How much charge puts FN¹⁵⁺'s 4fφ level at −4.5?

An electron in ℝ³ has H = −½Δ − λ(9/r_A + 7/r_B) in atomic units, with A and B fixed 1 apart. 4fφ is the lowest level with axial angular momentum 3. We enclose the coupling λ at which its energy is −4.5.

Bounds are rounded outwards (lower ones down, upper ones up), and the denominator ⟨P·WP⟩ is rounded down. Gaps come from the printed bounds.

Put ξ = r_A+r_B, η = r_B−r_A and ψ = (x+iy)³e^(−1.5ξ)P(ξ,η), with AB along z. Times 2r_Ar_B, the equation becomes LP = λWP, with W = 16ξ + 2η ≥ 14 and
LP = −(ξ²−1)(P_ξξ − 3P_ξ) − 8ξ(P_ξ − 1.5P) − (1−η²)(P_ηη − 2.25P) + 8ηP_η.
L is symmetric for the weight [(ξ²−1)(1−η²)]³e^(−3ξ), under which ξ and η are independent, with ⟨ξ⟩ = 392/141, ⟨ξ²⟩ = 3559/423, ⟨ξ³⟩ = 3904/141, ⟨ξ⁴⟩ = 41815/423, ⟨η²⟩ = 1/9, ⟨η⁴⟩ = 1/33, ⟨η⁶⟩ = 5/429 and ⟨η⁸⟩ = 7/1287.

λ is the lowest eigenvalue of this problem, and Temple's bound needs a floor ρ under the second. The values of 1/λ are the eigenvalues of the attraction relative to −½Δ + 4.5. For one charge Z they are (1/3)Z times 1/4 (once), 1/5, 1/6, …, from hydrogen's levels at m = 3. By Weyl's inequality, the sum's second is at most A's second plus B's first. So 1/λ₂ ≤ (3)(1/5) + (7/3)(1/4), and ρ = 60/71 will do. Adding the two top ones already gives λ ≥ 3/4.

L acts as
L(1) = 2.25 + 12ξ − 2.25η²,
L(ξ) = −3 − 5.75ξ + 15ξ² − 2.25ξη²,
L(η) = 10.25η + 12ξη − 2.25η³,
L(η²) = −2 + 20.25η² + 12ξη² − 2.25η⁴,
so P = 11 + ξ + 3η + 2η² has LP = 17.75 + 126.25ξ + 30.75η + 15ξ² + 36ξη + 15.75η² + 21.75ξη² − 6.75η³ − 4.5η⁴ and WP = 176ξ + 22η + 16ξ² + 50ξη + 6η² + 32ξη² + 4η³.
Then ⟨P·LP⟩/⟨P·WP⟩ ≈ 7245.308/9133.262, the mean, is between 0.79328 and 0.79329, so λ ≤ 0.79329. The residual f = LP − 0.79WP is
17.75 − 12.79ξ + 13.37η + 2.36ξ² − 3.5ξη + 11.01η² − 3.53ξη² − 9.91η³ − 4.5η⁴.
Averaged over η, f² is about 369.255 − 506.056ξ + 264.266ξ² − 62.2201ξ³ + 5.56960ξ⁴, and its exact coefficients give ⟨f²⟩ ≤ 13.7. The variance is at most ⟨f²/W⟩/⟨P·WP⟩, and W ≥ 14 puts that under 13.7/(14×9133.262) ≤ 0.000108. Temple's bound, mean − variance/(ρ − mean), is λ ≥ 0.79328 − 0.000108/(60/71 − 0.79329) ≥ 0.7911.

Goerisch's device recovers what W ≥ 14 wastes: for any polynomial w, ⟨f²/W⟩ ≤ 2⟨fw⟩ − ⟨Ww²⟩ + ⟨(f−Ww)²⟩/14. From 0.979 at w = 0, the best w of degrees (0,1) in ξ and η gives 0.672 (λ ≥ 0.79185), (1,2) gives 0.438 (λ ≥ 0.79235), (1,4) gives 0.422 (λ ≥ 0.79238), (2,6) gives 0.273 (λ ≥ 0.79270) and (4,8) gives 0.242 (λ ≥ 0.79276).

At w = 0, dropping any term but the 11 from 11 + ξ + 3η + 2η² leaves [0.783, 0.795] without ξ, [0.782, 0.795] without 3η and [0.7876, 0.7935] without 2η².

Lehmann's method maximizes Temple's bound over all P of given degrees in ξ and η, still with ρ = 60/71. The small w has the same degrees as P, and the large w, which the gap refers to, one more in ξ and two more in η. Each row raises whichever degree turns out to help more.
degrees | λ ≥ (small w) | λ ≥ (large w) | λ ≤ | gap/λ | time
(0,0) | 0.7731 | 0.7863 | 0.7950 | 1.1% | 1 ms
(1,0) | 0.7823 | 0.7902 | 0.7943 | 0.52% | 2 ms
(1,1) | 0.7894 | 0.7919 | 0.7935 | 0.20% | 4 ms
(1,2) | 0.79263 | 0.79297 | 0.79328 | 0.039% | 7 ms
(2,2) | 0.793130 | 0.793199 | 0.793255 | 0.0071% | 20 ms
(3,2) | 0.793189 | 0.793229 | 0.793253 | 0.0030% | 30 ms
(3,3) | 0.7932368 | 0.7932441 | 0.7932513 | 0.00091% | 50 ms
(4,3) | 0.7932460 | 0.7932489 | 0.7932511 | 0.00028% | 70 ms
(5,3) | 0.7932477 | 0.7932498 | 0.7932511 | 0.00016% | 0.1 s

By scaling, charges 9 and 7 at the distance λ have the energy (−4.5)/λ². By the virial theorem, distance times energy falls as they part, so FN¹⁵⁺ at 1 has 4fφ below (−4.5)/0.793252 ≤ −5.672.